Classical Heisenberg spins on the checkerboard lattice, with J₁, J₂ and J₃

The infinite checkerboard lattice consists of the integer points (x, y) with x + y odd, with metric R² = x² + y². Only symmetries that also keep the grid of points with x and y both even count. Each site has a classical unit vector S in three dimensions, and H = Σ J Sᵢ·Sⱼ, counting each pair once, with couplings labelled by symmetry class.

class | R² | example | pairs per site
1 | 2 | (1,0) to (0,1) | 2
2 | 4 | (−1,0) to (1,0) | 1
3 | 8 | (−1,0) to (1,2) | 2

Bound the ground-state energy per site, E₀, for (J₁, J₂, J₃) = (−4, −2, 1), (−10, −2, 5), (4, 3, −1) and (10, 3, 2).

Decimal bounds are rounded outwards (lower ones down, upper ones up). The field that saturates the spins is rounded up, and gaps come from the printed bounds.

The Luttinger–Tisza method relaxes |S| = 1 on every site to ⟨|S|²⟩ = 1 on average. The energy is then a quadratic form in Fourier modes, so E₀ ≥ min λ(k), where λ is the lowest eigenvalue of Λ = ½ Σ J e^(ik·r), summed over the separations r from one sublattice to another. Here k·r = ux + vy, and the sublattices are those of (0,1) and (1,0). The nonzero upper entries are
Λ₁₁ = J₂ cos 2v + 2J₃ cos 2u cos 2v
Λ₁₂ = 2J₁ cos u cos v
Λ₂₂ = J₂ cos 2u + 2J₃ cos 2u cos 2v

Symmetric points of the zone, with some exact eigenvalues, are:
k₁ = (0°, 0°): J₂ + 2J₃ − 2J₁, 2J₁ + J₂ + 2J₃
k₂ = (90°, 0°): −J₂ − 2J₃, J₂ − 2J₃
k₃ = (90°, 90°): 2J₃ − J₂ (×2)

For (−4, −2, 1), in terms of each class's mean C = ⟨Sᵢ·Sⱼ⟩, the energy per site is E = −8C₁ − 2C₂ + 2C₃ ≥ −12. A squared sum of the spins a, b, c, … of a cluster is never negative, and averaging it over the cluster's symmetry images constrains these means. Brackets give the classes of its pairs. Elaborate squares can do better than simple ones, but are listed only where they match the best bound from λ.
On the straight row a (0,−1), b (1,0), c (2,1) [ab, bc in class 1; ac in 3], ⟨|a − 2b + c|²⟩ = 6 − 8C₁ + 2C₃, so L₁ = 3 − 4C₁ + C₃ ≥ 0. So E + 8 = 2L₁ + 2(1 − C₂) ≥ 0.
In floating point, λ = −8, −4, 4 at the symmetric points. The least found is −8, at k₁.
Collinear spins at azimuth k·r + φ on the site at r (one φ for each sublattice), with k = (0°, 0°), φ = (0°, 0°), all at polar angle 90° (as whenever none is given), have C = (1, 1, 1) and E = −8. So E₀ = −8. Relative to the size of the upper bound, the gaps were 50% (bonds) and 0 (squares).

For (−10, −2, 5), E = −20C₁ − 2C₂ + 10C₃ ≥ −32.
On the 5-site cluster a (−1,0), b (1,0), c (−2,1), d (0,1), e (1,2) [ac, ad, bd, de in 1; ab in 2; be, cd in a further class 2′, with R² = 4; ae in 3; bc, ce in a further class 4, with R² = 10], ⟨|b + c + d − 2a − e|²⟩ = 8 − 8C₁ − 4C₂ + 4C₃, so L₂ = 2 − 2C₁ − C₂ + C₃ ≥ 0.
On the sites of L₁, L₃ = ⟨|a − b + c|²⟩ = 3 − 4C₁ + 2C₃ ≥ 0. So E + 16 = 2L₂ + 4L₃ ≥ 0.
Here λ = −12, −12, 12 at the symmetric points. The least found is −15.6439, at k = (57.1°, 0°). A grid of N steps along each reciprocal period misses at most B(2π/N)²/8, where B sums bounds on Λ's second derivatives in those phases. With B = 34, the grids N = 8, 64, 8192 (refined only where needed, in interval arithmetic) have the least λ = −15.2057, −15.6413, −15.6439, and so prove E₀ ≥ −17.9, −15.683, −15.6440. The eigenvector there would need |S|² = (1.13, 0.87) on the sublattices.
Coplanar spins with k = (56.3°, 0°), φ = (0°, 0°) have C = (0.55484, 0.30785, −0.38430) and E ≤ −15.5555. So −15.6440 ≤ E₀ ≤ −15.5555. The gaps were 106% (bonds), 2.9% (squares) and 0.57% (Luttinger–Tisza). The lower bound used only ⟨|S|²⟩ = 1, so it holds for every mode. The uniform mode has eigenvalue −12, so at magnetization M, E ≥ −15.6440 + 3.644M², and a field h ≥ 7.29, which adds −hM, saturates the spins.

For (4, 3, −1), E = 8C₁ + 3C₂ − 2C₃ ≥ −13.
On the square a (0,−1), b (−1,0), c (1,0), d (0,1) [ab, ac, bd, cd in 1; ad, bc in 2], ⟨|a + b + c + d|²⟩ = 4 + 8C₁ + 4C₂, so L₄ = 1 + 2C₁ + C₂ ≥ 0. So E + 7 = 3L₄ + 2(1 + C₁) + 2(1 − C₃) ≥ 0.
Here λ = −7, −1, −5 at the symmetric points. The least found is −7, at k₁.
Collinear spins with k = (0°, 0°), φ = (0°, 180°) have C = (−1, 1, 1) and E = −7. So E₀ = −7. The gaps were 86% (bonds) and 0 (squares).

For (10, 3, 2), E = 20C₁ + 3C₂ + 4C₃ ≥ −27.
On the sites of L₂, ⟨|2a − b + c + d + e|²⟩ = 8 + 8C₁ − 4C₂ + 4C₃, so L₅ = 2 + 2C₁ − C₂ + C₃ ≥ 0.
On the sites of L₁, L₆ = ⟨|a + b + c|²⟩ = 3 + 4C₁ + 2C₃ ≥ 0. So E + 27/2 = 6L₄ + 3L₅ + (1/2)L₆ ≥ 0.
Here λ = −13, −7, 1 at the symmetric points. The least found is −13.0990, at k = (25.7°, 0°). With B = 24, the grids N = 8, 64, 8192 have the least λ = −13.0937, −13.0989, −13.0990, and so prove E₀ ≥ −15.0, −13.128, −13.0991.
Coplanar spins with k = (24.6°, 0°), φ = (0°, 180°) have C = (−0.90924, 0.82671, 0.65342) and E ≤ −13.0909. So −13.0991 ≤ E₀ ≤ −13.0909. The gaps were 106% (bonds), 3.1% (squares) and 0.063% (Luttinger–Tisza).